Order of two Bloch levels at M in a hexagonal lattice with space group P321

A particle in the infinite continuum has H = −∇² + V, with

V = −0.4 C₁ + 0.3 C₂ − 0.2 C₃
C₁ = cos x + cos y + cos(x − y)
C₂ = cos(x − z) + cos(y + z) + cos(x − y + z)
C₃ = sin(2x − y) − sin(x − 2y) − sin(x + y)

The coordinates are the phases bᵢ·r of the cell's reciprocal basis, so ∇² = ∂x² + ∂x∂y + ∂y² + 1.5∂z², with energies in units of ħ²b₁²/2m. Reciprocal vectors G = (h, j, l) have integer entries, and |G|² = h² + hj + j² + 1.5l².

At Bloch vector k = (1/2, 0, 0), sector A is odd under (x, y, z) → (−x, −x + y, −z). Sector B is even under (−x, −x + y, −z). Bound their lowest levels, E_A and E_B, and Δ = E_B − E_A.

Bounds are rounded outwards (lower ones down, upper ones up). Percentages and bounds on Δ come from the printed numbers.

Term by term V ≥ −(0.4×3 + 0.3×3 + 0.2×3) = −2.7, and subdividing the cell proves V ≥ v = −2.11.

Sector A has symmetrized waves of kinetic energy 0.25, 1.75, 1.75, …, of which 19 are needed.

function | kinetic energy t | mean square
f₁ = sin(x/2) | 0.25 | 1/2
f₂ = cos(3x/2 − y) − cos(x/2 + y) | 1.75 | 1
f₃ = sin(3x/2 − y) + sin(x/2 + y) | 1.75 | 1
f₄ = sin(x/2 − z) | 1.75 | 1/2
f₅ = sin(3x/2) | 2.25 | 1/2
f₆ = cos(x/2 − y) sin z | 2.25 | 1/4
f₇ = sin(3x/2 − y + z) + sin(x/2 + y + z) | 3.25 | 1
f₈ = cos(3x/2 − 2y) − cos(x/2 − 2y) | 3.25 | 1
f₉ = sin(3x/2 − 2y) − sin(x/2 − 2y) | 3.25 | 1
f₁₀ = sin(3x/2 + z) | 3.75 | 1/2
f₁₁ = sin(3x/2 − z) | 3.75 | 1/2
f₁₂ = cos(5x/2 − y) − cos(3x/2 + y) | 4.75 | 1
f₁₃ = sin(5x/2 − y) + sin(3x/2 + y) | 4.75 | 1
f₁₄ = sin(3x/2 − 2y − z) − sin(x/2 − 2y + z) | 4.75 | 1
f₁₅ = sin(5x/2 − 2y) + sin(x/2 + 2y) | 5.25 | 1
f₁₆ = sin(5x/2 − y − z) + sin(3x/2 + y − z) | 6.25 | 1
f₁₇ = sin(5x/2 − 2y + z) + sin(x/2 + 2y + z) | 6.75 | 1
f₁₈ = cos(5x/2 − 3y) − cos(x/2 − 3y) | 7.75 | 1
f₁₉ = cos(7x/2 − 2y) − cos(3x/2 + 2y) | 9.25 | 1

C₁f₁ = −(1/2) f₁ + (1/2) f₃ + (1/2) f₅
C₂f₁ = −(1/2) f₄ − f₆ + (1/2) f₇ + (1/2) f₁₁
C₃f₁ = (1/2) f₂ + (1/2) f₈ − (1/2) f₁₂
Vf₁ = 0.2 f₁ − 0.1 f₂ − 0.2 f₃ − 0.15 f₄ − 0.2 f₅ − 0.3 f₆ + 0.15 f₇ − 0.1 f₈ + 0.15 f₁₁ + 0.1 f₁₂
C₁f₃ = f₁ + f₅ + (1/2) f₉ + (1/2) f₁₃ + (1/2) f₁₅
C₂f₃ = f₄ + f₆ + f₁₀ + (1/2) f₁₄ + (1/2) f₁₆ + (1/2) f₁₇
C₃f₃ = (1/2) f₂ + (1/2) f₈ + (1/2) f₁₈ − (1/2) f₁₉
Vf₃ = −0.4 f₁ − 0.1 f₂ + 0.3 f₄ − 0.4 f₅ + 0.3 f₆ − 0.1 f₈ − 0.2 f₉ + 0.3 f₁₀ − 0.2 f₁₃ + 0.15 f₁₄ − 0.2 f₁₅ + 0.15 f₁₆ + 0.15 f₁₇ − 0.1 f₁₈ + 0.1 f₁₉

So f₁ has energy θ = 0.25 + 0.2 = 0.45, and squared couplings (after normalization) w₂ = 0.1²×2 = 0.02, w₃ = 0.2²×2 = 0.08, w₄ = 0.15² = 0.0225, w₅ = 0.2² = 0.04, w₆ = 0.3²/2 = 0.045, w₇ = 0.15²×2 = 0.045, w₈ = 0.1²×2 = 0.02, w₁₁ = 0.15² = 0.0225 and w₁₂ = 0.1²×2 = 0.02. Orthogonal to f₁ and f₃, H ≥ t + v ≥ 1.75 − 2.11 = −0.36. So E = −0.425 is a lower bound if the Schur complement of H − E on f₁ and f₃ is nonnegative. Each other function lowers that by at most the product of its couplings over t + v − E, which leaves 1/2 × [[a, b], [b, c]], with
a = 0.875 − 0.0425/0.065 − 0.085/0.565 − 0.065/1.565 − 0.0225/2.065 − 0.02/3.065 ≥ 0.0117
c = 4.35 − 0.11/0.065 − 0.205/0.565 − 0.1/1.565 − 0.09/2.065 − 0.125/3.065 − 0.08/3.565 − 0.045/4.565 − 0.045/5.065 − 0.02/6.065 − 0.02/7.565 ≥ 2.0994
|b| = |−0.4 + 0.025/0.065 − 0.035/0.565 − 0.02/1.565| ≤ 0.0902
As a > 0 and ac ≥ b², E_A ≥ −0.425. From above, f₁ + u f₃ has energy (0.45 − 0.8 u + 3.5 u²)/(1 + 2 u²), and u = 0.15 gives E_A ≤ 0.392.

Sector B starts at t = 0.25, 0.75, 0.75, …, of which 18 are needed.

function | t | mean square
g₁ = cos(x/2) | 0.25 | 1/2
g₂ = cos(x/2 − y) | 0.75 | 1/2
g₃ = sin(x/2 − y) | 0.75 | 1/2
g₄ = cos(3x/2 − y) + cos(x/2 + y) | 1.75 | 1
g₅ = sin(3x/2 − y) − sin(x/2 + y) | 1.75 | 1
g₆ = cos(x/2 + z) | 1.75 | 1/2
g₇ = cos(x/2 − z) | 1.75 | 1/2
g₈ = cos(3x/2) | 2.25 | 1/2
g₉ = cos(x/2 − y) cos z | 2.25 | 1/4
g₁₀ = cos(3x/2 − y + z) + cos(x/2 + y + z) | 3.25 | 1
g₁₁ = cos(3x/2 − y − z) + cos(x/2 + y − z) | 3.25 | 1
g₁₂ = cos(3x/2 − 2y) + cos(x/2 − 2y) | 3.25 | 1
g₁₃ = sin(3x/2 − 2y) + sin(x/2 − 2y) | 3.25 | 1
g₁₄ = cos(3x/2 − z) | 3.75 | 1/2
g₁₅ = sin(5x/2 − y) − sin(3x/2 + y) | 4.75 | 1
g₁₆ = cos(3x/2 − 2y + z) + cos(x/2 − 2y − z) | 4.75 | 1
g₁₇ = sin(5x/2 − 2y) − sin(x/2 + 2y) | 5.25 | 1
g₁₈ = sin(3x/2 − 3y) | 6.75 | 1/2

C₁g₁ = (1/2) g₁ + g₂ + (1/2) g₄ + (1/2) g₈
C₂g₁ = (1/2) g₇ + g₉ + (1/2) g₁₀ + (1/2) g₁₄
C₃g₁ = (1/2) g₅ − (1/2) g₁₃ + (1/2) g₁₅
Vg₁ = −0.2 g₁ − 0.4 g₂ − 0.2 g₄ − 0.1 g₅ + 0.15 g₇ − 0.2 g₈ + 0.3 g₉ + 0.15 g₁₀ + 0.1 g₁₃ + 0.15 g₁₄ − 0.1 g₁₅
C₁g₂ = g₁ + (1/2) g₄ + (1/2) g₁₂
C₂g₂ = g₆ + (1/2) g₁₁ + (1/2) g₁₆
C₃g₂ = −(1/2) g₃ + (1/2) g₁₇ − (1/2) g₁₈
Vg₂ = −0.4 g₁ + 0.1 g₃ − 0.2 g₄ + 0.3 g₆ + 0.15 g₁₁ − 0.2 g₁₂ + 0.15 g₁₆ − 0.1 g₁₇ + 0.1 g₁₈

Here θ = 0.25 − 0.2 = 0.05, and w₂ = 0.4² = 0.16, w₄ = 0.2²×2 = 0.08, w₅ = 0.1²×2 = 0.02, w₇ = 0.15² = 0.0225, w₈ = 0.2² = 0.04, w₉ = 0.3²/2 = 0.045, w₁₀ = 0.15²×2 = 0.045, w₁₃ = 0.1²×2 = 0.02, w₁₄ = 0.15² = 0.0225 and w₁₅ = 0.1²×2 = 0.02. Keeping g₁ and g₂, with E = −1.37 below 0.75 − 2.11:
a = 1.42 − 0.1225/1.01 − 0.085/1.51 − 0.065/2.51 − 0.0225/3.01 − 0.02/4.01 ≥ 1.204
c = 2.12 − 0.01/0.01 − 0.17/1.01 − 0.125/2.51 − 0.045/4.01 − 0.02/4.51 − 0.01/6.01 ≥ 0.884
|b| = |−0.4 − 0.08/1.01| ≤ 0.48
As a > 0 and ac ≥ b², E_B ≥ −1.37. From above, g₁ + u g₂ has energy (0.05 − 0.8 u + 0.75 u²)/(1 + u²), and u = 0.45 gives E_B ≤ −0.13.

So far −1.762 ≤ Δ ≤ 0.295, which leaves the order open. Now let P project on a sector's n functions of least kinetic energy, listed above or not. Ritz's upper bound ignores the rest. Schur's lower bound keeps the couplings to them, but lowers V to −2.11 among them. Aronszajn's lowers W = V + 2.11 ≥ 0 to WP(PWP)⁻¹PW, and also bounds the second level, which Temple's inequality needs.

sector | n | Ritz (upper) | Schur | Aronszajn | Temple | (upper − best lower)/splitting | time
A | 1 | 0.45 | −0.52 | −0.46 | no bound | 146% | 5 ms
A | 5 | 0.37 | −0.11 | −0.06 | no bound | 69% | 5 ms
A | 14 | 0.296 | 0.264 | 0.267 | 0.225 | 4.6% | 6 ms
A | 31 | 0.2821 | 0.2801 | 0.2802 | 0.2717 | 0.30% | 9 ms
A | 71 | 0.280753 | 0.280703 | 0.280704 | 0.280259 | 0.0078% | 21 ms
A | 162 | 0.28071243 | 0.28071231 | 0.28071231 | 0.28071022 | 1.9×10⁻⁵% | 76 ms
B | 1 | 0.05 | −1.49 | −1.39 | no bound | 230% | 4 ms
B | 3 | −0.13 | −0.77 | −0.66 | no bound | 85% | 4 ms
B | 7 | −0.23 | −0.54 | −0.47 | −1.09 | 38% | 5 ms
B | 16 | −0.322 | −0.360 | −0.357 | −0.441 | 5.6% | 6 ms
B | 41 | −0.3436 | −0.3449 | −0.3449 | −0.3530 | 0.21% | 11 ms
B | 92 | −0.344607 | −0.344619 | −0.344619 | −0.344776 | 0.0019% | 29 ms

Hence −0.62533143 ≤ Δ ≤ −0.62531931, and B is lower. Among all the levels at this k (uncertified), E_A is band 2 and E_B is band 1.

First-order perturbation theory gives Δ = −0.4. Second order gives 0.45 − 0.1225/1.5 − 0.085/2 − 0.065/3 − 0.0225/3.5 − 0.02/4.5 ≈ 0.293 for A, which is provably too high, by about 2.0% of |Δ|. For B it gives 0.05 − 0.16/0.5 − 0.1225/1.5 − 0.085/2 − 0.065/3 − 0.0225/3.5 − 0.02/4.5 ≈ −0.427, which is provably too low, by about 13% of |Δ|.

Against E_A ≈ 0.2807, at n = 14 the Ritz value, 0.2959, is 0.0152 too high and the Schur bound, 0.2645, is 0.0162 too low. The omitted part of the state has mean kinetic energy 4.4 and mean potential −0.3 (uncertified), where the bound assumes −2.11. Giving every omitted function the least of their kinetic energies, 3.75, makes the Schur bound 0.2487, which multiplies its error by 2.0. Using the floor −2.7 instead makes the Schur bound 0.2463, which multiplies its error by 2.1.